Bounds on ground-state correlations in the Hubbard model on the frustrated diamond chain at n = 1

Spin-½ electrons move on an infinite one-dimensional lattice with sites A, B and C in each cell. Each cell's bonds, with the far end's cell offset in brackets, are of two types:
  α (sides): A–B, A–C, B–A(1), C–A(1), with t = 1
  β (short diagonals): B–C, with t = 0.5
Coordination numbers are 4 for A, and 3 for B and C.

  H = −Σ_bonds t T_ij + Σ_sites U d_i,

with T_ij = Σ_σ (c†_iσ c_jσ + h.c.), n_i = n_i↑ + n_i↓ and d_i = n_i↑ n_i↓. Here U = 1. There is n = 1 electron per site, and e is the ground-state energy per site. What can be proved about ⟨d(A0)⟩ and ⟨n(A0)⟩ and about other local means, in any ground state averaged over the translations and point symmetries of H? Sites are named by position, so B1 is site B of cell 1.

Bounds and proved ranges are rounded outwards (lower ends down, upper ends up). Percentages and ratios come from the printed numbers.

Averaging also over spin rotations changes none of the means bounded here. The state's expectation values (moments) have the given density, and obey four more kinds of constraint. Minimizing and maximizing a mean over all symmetric moments that do so is a semidefinite program, whose dual certifies the range.

Positivity: ⟨O†O⟩ ≥ 0 for every O on one bond, and for all linear combinations of the following. Operators are taken from windows: those of radius 0 to 3, counted in bonds, around the site A0 hold 1, 5, 7 and 11 sites. The largest supplies c_i; b_i. That of radius 1 supplies S_i; {n_i, n_i²}; c_i c_i; c†_i c_j; c_i c_j; ñ_i c_j; S_i c_j; c†_i c_j c_j; S_i S_j; S_i c_l; ñ_i c_l. Here a pair i, j is a bond; l is two bonds from i; ñ_i = n_i − 1; b_iσ = (2n_i,−σ − 1)c_iσ; S is the spin. Adjoints and all spin components are included. Positivity is also imposed for all O on the sites A0 B0 C0 A1. These involve 641 moments and give e ≥ −1.0803.

Energy: a ground state lies below every trial state. Uncorrelated sites, filled at random so as to minimize just the on-site terms, have energy 0. A Hartree–Fock state (local spins up to 0.21, a net spin of 0.13 per site) gives e ≤ −1.0262. Matrix-product states of bond dimension 16, 40 and 100 give e ≤ −1.0149, −1.0274 and −1.0342. So the moments' energy is held below −1.0342.

Stationarity: ⟨[H, O]⟩ = 0 for every number-conserving O. A search among O of low degree gave 22 independent equations with no new moments, raising the bound to −1.0767. Of four simple examples, the three most violated without stationarity follow. We write P_ij = c†_i↑ c†_i↓ c_j↓ c_j↑ + h.c., X_ij = Σ_σ (c†_iσ c_jσ + h.c.) n_i,−σ, Y_ij = Σ_σ (c†_iσ c_jσ + h.c.)(n_i,−σ − n_j,−σ)², S_ij = ½ c†_i σ c_j + h.c. (σ being the Pauli matrices) and R_kij = c†_k↑ c†_k↓ (c_i↓ c_j↑ + c_j↓ c_i↑) + h.c.
O = Σ_σ c†_iσ c_jσ − h.c., with i = B1, j = A1, gives after merging equivalent terms
  −2⟨n(A1)⟩ + 2⟨n(B1)⟩ − 0.5⟨T(A1,B1)⟩ − ⟨X(A1,B1)⟩ + ⟨X(B1,A1)⟩ + ⟨T(B1,C1)⟩ − ⟨T(A1,A2)⟩ + ⟨T(B0,B1)⟩ + ⟨T(C0,B1)⟩ = 0.
From the best trial state's unrounded means these terms are about −1.96, 2.02, −0.43, −0.43, 0.44, 0.45, 0.16, −0.11 and −0.14, which cancel to two decimals. Without stationarity, the moments found at the lowest and highest ⟨d(A0)⟩ make it 0.74 and −0.80.
O = Σ_σ n_i,−σ c†_iσ c_jσ − h.c., with i = A1, j = B1, gives after merging equivalent terms
  4⟨d(A1)⟩ − ⟨n(A1) n(B1)⟩ + 4⟨S(A1)·S(B1)⟩ + 2⟨P(A1,B1)⟩ + ⟨X(A1,B1)⟩ − 0.5⟨X(B1,A1)⟩ + 0.5⟨Y(A1,B1)⟩ + ⟨X(A1,A2)⟩ − 0.5⟨n(A1) T(B1,C1)⟩ + 2⟨S(A1)·S(B1,C1)⟩ + ⟨R(A1,B1,C1)⟩ − 0.5⟨n(A1) T(B0,B1)⟩ + 2⟨S(A1)·S(B0,B1)⟩ + ⟨R(A1,B0,B1)⟩ − 0.5⟨n(A1) T(C0,B1)⟩ + 2⟨S(A1)·S(C0,B1)⟩ + ⟨R(A1,C0,B1)⟩ = 0.
Without stationarity, the moments found at the lowest and highest ⟨d(A0)⟩ make it −0.79 and 0.79.
O = Σ_σ n_i,−σ c†_iσ c_jσ − h.c., with i = B1, j = A1, gives after merging equivalent terms
  4⟨d(B1)⟩ − ⟨n(A1) n(B1)⟩ + 4⟨S(A1)·S(B1)⟩ + 2⟨P(A1,B1)⟩ − 0.5⟨X(A1,B1)⟩ + 0.5⟨X(B1,A1)⟩ + 0.5⟨Y(A1,B1)⟩ + ⟨X(B1,C1)⟩ + ⟨X(B0,B1)⟩ + ⟨X(C0,B1)⟩ − 0.25⟨n(B1) T(A1,C1)⟩ + ⟨S(B1)·S(A1,C1)⟩ + 0.5⟨R(B1,A1,C1)⟩ − 0.5⟨n(B1) T(A1,A2)⟩ + 2⟨S(B1)·S(A1,A2)⟩ + ⟨R(B1,A1,A2)⟩ = 0.
Without stationarity, the moments found at the lowest and highest ⟨d(A0)⟩ make it 0.25 and −0.32.

Stability: the state is a ground state of H − μN for some chemical potential μ, so ⟨O†[H − μN, O]⟩ ≥ 0. This is imposed for linear combinations of one-site operators from the window of radius 1. Since μ is unknown, they have to conserve N. For Hermitian O it is the sum rule ⟨[O, [H, O]]⟩ ≥ 0:
  O = d(A0) gives 4⟨X(A0,B0)⟩ ≥ 0;
  O = n(A0) gives 4⟨T(A0,B0)⟩ ≥ 0.

The table has the proved ranges as constraints are added, and then as some are weakened again.
constraints | ⟨d(A0)⟩ | ⟨n(A0)⟩ | seconds
single bonds and energy | 0.000 to 0.875 | 0.132 to 1.868 | <0.1
positivity and energy | 0.077 to 0.398 | 0.707 to 1.272 | 6
+ stationarity | 0.127 to 0.343 | 0.811 to 1.184 | 6
+ stability | 0.127 to 0.343 | 0.811 to 1.184 | 6
all four, with the mean-field ceiling −1.0262 | 0.121 to 0.355 | 0.792 to 1.203 | 6
no energy ceiling | 0.000 to 0.876 | 0.328 to 1.803 | 5
no energy ceiling and no stability | 0.000 to 0.881 | 0.203 to 1.831 | 5
For ⟨d(A0)⟩, stationarity narrows the range by 33%. With no ceiling it is 4.1 times as wide. For ⟨n(A0)⟩, stationarity narrows the range by 34%. With no ceiling it is 4.0 times as wide, and there stability cuts 9.4% of the range.

With all constraints, the proved ranges are these, beside uncertified values.
mean | bonds apart | proved range | best trial state | mean field
⟨n(A0)⟩ | 0 | 0.811 to 1.184 | 0.981 | 0.980
⟨n(B0)⟩ | 0 | 0.908 to 1.095 | 1.010 | 1.010
⟨d(A0)⟩ | 0 | 0.127 to 0.343 | 0.218 | 0.240
⟨d(B0)⟩ | 0 | 0.129 to 0.254 | 0.188 | 0.210
⟨T(B0,C0)⟩ | 1 | 0.027 to 0.929 | 0.455 | 0.457
⟨T(A0,B0)⟩ | 1 | 0.812 to 0.914 | 0.867 | 0.878
⟨T(B0,C1)⟩ | 2 | −0.821 to 0.625 | −0.144 | −0.129
⟨S(A0)·S(B0)⟩ | 1 | −0.177 to −0.021 | −0.085 | −0.077
⟨S(B0)·S(C0)⟩ | 1 | −0.157 to 0.133 | 0.040 | 0.041
⟨S(B0)·S(B1)⟩ | 2 | −0.344 to 0.141 | −0.043 | 0.043
⟨n(A0) n(B0)⟩ | 1 | 0.761 to 1.056 | 0.905 | 0.894
⟨n(B0) n(C0)⟩ | 1 | 0.705 to 1.154 | 0.946 | 0.929
⟨n(B0) n(B1)⟩ | 2 | 0.676 to 1.301 | 1.017 | 1.018
⟨P(B0,C0)⟩ | 1 | −0.154 to 0.121 | −0.026 | −0.038
⟨P(A0,B0)⟩ | 1 | 0.005 to 0.164 | 0.084 | 0.096

The sign of the spin correlation is antiferromagnetic for ⟨S(A0)·S(B0)⟩, and left open for ⟨S(B0)·S(C0)⟩ and ⟨S(B0)·S(B1)⟩. The ranges exclude none of the mean-field values. The energy itself is known to 4.1% of the 1.0342 gained over the uncorrelated sites: −1.0767 ≤ e ≤ −1.0342.